Four spins coupled to three boson modes

X and Z are Pauli matrices, a string is a product of them, and a₁, a₂ and a₃ annihilate bosons. Enclose the lowest eigenvalue E₀ of
  (a) H = Z₁Z₂ − Z₃Z₄ − X₁ − 3X₂ − 4X₃ − 3X₄ + a₁†a₁ + (a₁ + a₁†)(Z₁ + Z₂ + Z₃ + Z₄) + 2a₂†a₂ + (a₂ + a₂†)(Z₂ + Z₃ + 2Z₄) + a₃†a₃ + (a₃ + a₃†)(Z₂ + Z₄)
  (b) H = −Z₁Z₂ − 2Z₃Z₄ − 2X₁ − 4X₂ − X₃ − 2X₄ + 4a₁†a₁ + (a₁ + a₁†)(Z₁ + 2Z₂ + 2Z₃ + Z₄) + a₂†a₂ + (a₂ + a₂†)(−Z₂ − Z₃ + Z₄) + 4a₃†a₃ + (a₃ + a₃†)(Z₂ + Z₄)
  (c) H = −2Z₁Z₂ − 2Z₃Z₄ − 2X₁ − 2X₂ − 3X₃ − 3X₄ + 4a₁†a₁ + (a₁ + a₁†)(2Z₁ + Z₂ + Z₃ + Z₄) + a₂†a₂ + (a₂ + a₂†)(Z₂ + Z₃ + Z₄) + a₃†a₃ + (a₃ + a₃†)(Z₂ − Z₄)

Bounds are rounded outwards (lower ones down, upper ones up). Percentages come from the rounded numbers as printed.

(a) A mode of frequency ω that couples to a spin operator Q has ωa†a + (a + a†)Q = ω(a + Q/ω)†(a + Q/ω) − Q²/ω. The first term is nonnegative, and is dropped. Here Q²/ω is
  (Z₁ + Z₂ + Z₃ + Z₄)²/1 = 4 + 2Z₁Z₂ + 2Z₁Z₃ + 2Z₁Z₄ + 2Z₂Z₃ + 2Z₂Z₄ + 2Z₃Z₄, for a₁
  (Z₂ + Z₃ + 2Z₄)²/2 = 3 + Z₂Z₃ + 2Z₂Z₄ + 2Z₃Z₄, for a₂
  (Z₂ + Z₄)²/1 = 2 + 2Z₂Z₄, for a₃
so H ≥ −9 + K, with K = −Z₁Z₂ − 5Z₃Z₄ − X₁ − 3X₂ − 4X₃ − 3X₄ − 2Z₁Z₃ − 2Z₁Z₄ − 3Z₂Z₃ − 6Z₂Z₄. On any set of mutually anticommuting strings P, Σ⟨P⟩² ≤ 1, because the operator Σ⟨P⟩P has the mean Σ⟨P⟩² and squares to that same number. These inequalities can be added with weights. The weighted sets
  1 × {Z₁Z₂, X₁}
  1 × {X₁, Z₁Z₃}
  1 × {X₃, Z₁Z₃}
  2 × {X₂, Z₂Z₃}
  1 × {X₃, Z₂Z₃}
  2 × {X₄, Z₁Z₄}
  3 × {X₂, Z₂Z₄}
  3 × {X₄, Z₂Z₄}
  5 × {Z₃Z₄, X₃}
add up to ⟨Z₁Z₂⟩² + 5⟨Z₃Z₄⟩² + 2⟨X₁⟩² + 5⟨X₂⟩² + 7⟨X₃⟩² + 5⟨X₄⟩² + 2⟨Z₁Z₃⟩² + 2⟨Z₁Z₄⟩² + 3⟨Z₂Z₃⟩² + 6⟨Z₂Z₄⟩² ≤ 19. By Cauchy–Schwarz, with each squared coupling divided by its coefficient in that sum,
  ⟨K⟩² ≤ 19·(1 + 25/5 + 1/2 + 9/5 + 16/7 + 9/5 + 4/2 + 4/2 + 9/3 + 36/6) = 33763/70,
so E₀ ≥ −30.9620.

For an upper bound, give the spins (⟨Z⟩, ⟨X⟩) = (−0.96, 0.28), (−0.96, 0.28), (−0.96, 0.28), (−0.96, 0.28), so that ⟨Q⟩ is −3.84 for a₁, −3.84 for a₂ and −1.92 for a₃. A coherent state with a = −⟨Q⟩/ω adds −⟨Q⟩²/ω, and ⟨H⟩ = (−0.96)·(−0.96) − (−0.96)·(−0.96) − 0.28 − 3·0.28 − 4·0.28 − 3·0.28 − 14.7456 − 0.5·14.7456 − 3.6864 = −28.8848.

Hence −30.9620 ≤ E₀ ≤ −28.8848, a gap of 7.2% of the trial energy's depth below the mean over all spin states with no bosons (at 0).

(b) Here Q²/ω is
  (Z₁ + 2Z₂ + 2Z₃ + Z₄)²/4 = 5/2 + Z₁Z₂ + Z₁Z₃ + (1/2)Z₁Z₄ + 2Z₂Z₃ + Z₂Z₄ + Z₃Z₄, for a₁
  (−Z₂ − Z₃ + Z₄)²/1 = 3 + 2Z₂Z₃ − 2Z₂Z₄ − 2Z₃Z₄, for a₂
  (Z₂ + Z₄)²/4 = 1/2 + (1/2)Z₂Z₄, for a₃
so H ≥ −6 + K, with K = −2Z₁Z₂ − Z₃Z₄ − 2X₁ − 4X₂ − X₃ − 2X₄ − Z₁Z₃ − (1/2)Z₁Z₄ − 4Z₂Z₃ + (1/2)Z₂Z₄. The weighted sets
  4 × {Z₁Z₂, X₁}
  2 × {X₃, Z₁Z₃}
  8 × {X₂, Z₂Z₃}
  1 × {X₄, Z₁Z₄}
  1 × {X₄, Z₂Z₄}
  2 × {Z₃Z₄, X₄}
add up to 4⟨Z₁Z₂⟩² + 2⟨Z₃Z₄⟩² + 4⟨X₁⟩² + 8⟨X₂⟩² + 2⟨X₃⟩² + 4⟨X₄⟩² + 2⟨Z₁Z₃⟩² + ⟨Z₁Z₄⟩² + 8⟨Z₂Z₃⟩² + ⟨Z₂Z₄⟩² ≤ 18. By Cauchy–Schwarz,
  ⟨K⟩² ≤ 18·(4/4 + 1/2 + 4/4 + 16/8 + 1/2 + 4/4 + 1/2 + (1/4)/1 + 16/8 + (1/4)/1) = 162,
so E₀ ≥ −6 − 9√2 ≥ −18.7280.

For an upper bound, give the spins (⟨Z⟩, ⟨X⟩) = (−0.8, 0.6), (−0.96, 0.28), (−1, 0), (−0.8, 0.6), so that ⟨Q⟩ is −5.52 for a₁, 1.16 for a₂ and −1.76 for a₃. Then ⟨H⟩ = −(−0.8)·(−0.96) − 2·(−1)·(−0.8) − 2·0.6 − 4·0.28 − 2·0.6 − 0.25·30.4704 − 1.3456 − 0.25·3.0976 = −15.6256.

Hence −18.7280 ≤ E₀ ≤ −15.6256, a gap of 20% of the trial energy's depth below the mean over all spin states with no bosons (at 0).

(c) Here Q²/ω is
  (2Z₁ + Z₂ + Z₃ + Z₄)²/4 = 7/4 + Z₁Z₂ + Z₁Z₃ + Z₁Z₄ + (1/2)Z₂Z₃ + (1/2)Z₂Z₄ + (1/2)Z₃Z₄, for a₁
  (Z₂ + Z₃ + Z₄)²/1 = 3 + 2Z₂Z₃ + 2Z₂Z₄ + 2Z₃Z₄, for a₂
  (Z₂ − Z₄)²/1 = 2 − 2Z₂Z₄, for a₃
so H ≥ −27/4 + K, with K = −3Z₁Z₂ − (9/2)Z₃Z₄ − 2X₁ − 2X₂ − 3X₃ − 3X₄ − Z₁Z₃ − Z₁Z₄ − (5/2)Z₂Z₃ − (1/2)Z₂Z₄. The weighted sets
  5 × {Z₁Z₂, X₁}
  1 × {Z₁Z₂, X₂}
  2 × {X₃, Z₁Z₃}
  4 × {X₂, Z₂Z₃}
  1 × {X₃, Z₂Z₃}
  2 × {X₄, Z₁Z₄}
  1 × {X₄, Z₂Z₄}
  4 × {Z₃Z₄, X₃}
  4 × {Z₃Z₄, X₄}
add up to 6⟨Z₁Z₂⟩² + 8⟨Z₃Z₄⟩² + 5⟨X₁⟩² + 5⟨X₂⟩² + 7⟨X₃⟩² + 7⟨X₄⟩² + 2⟨Z₁Z₃⟩² + 2⟨Z₁Z₄⟩² + 5⟨Z₂Z₃⟩² + ⟨Z₂Z₄⟩² ≤ 24. By Cauchy–Schwarz,
  ⟨K⟩² ≤ 24·(9/6 + (81/4)/8 + 4/5 + 4/5 + 9/7 + 9/7 + 1/2 + 1/2 + (25/4)/5 + (1/4)/1) = 35961/140,
so E₀ ≥ −22.7770.

For an upper bound, give the spins (⟨Z⟩, ⟨X⟩) = (0.96, 0.28), (0.96, 0.28), (0.96, 0.28), (0.96, 0.28), so that ⟨Q⟩ is 4.8 for a₁, 2.88 for a₂ and 0 for a₃. Then ⟨H⟩ = −2·0.96·0.96 − 2·0.96·0.96 − 2·0.28 − 2·0.28 − 3·0.28 − 3·0.28 − 0.25·23.04 − 8.2944 = −20.5408.

Hence −22.7770 ≤ E₀ ≤ −20.5408, a gap of 11% of the trial energy's depth below the mean over all spin states with no bosons (at 0).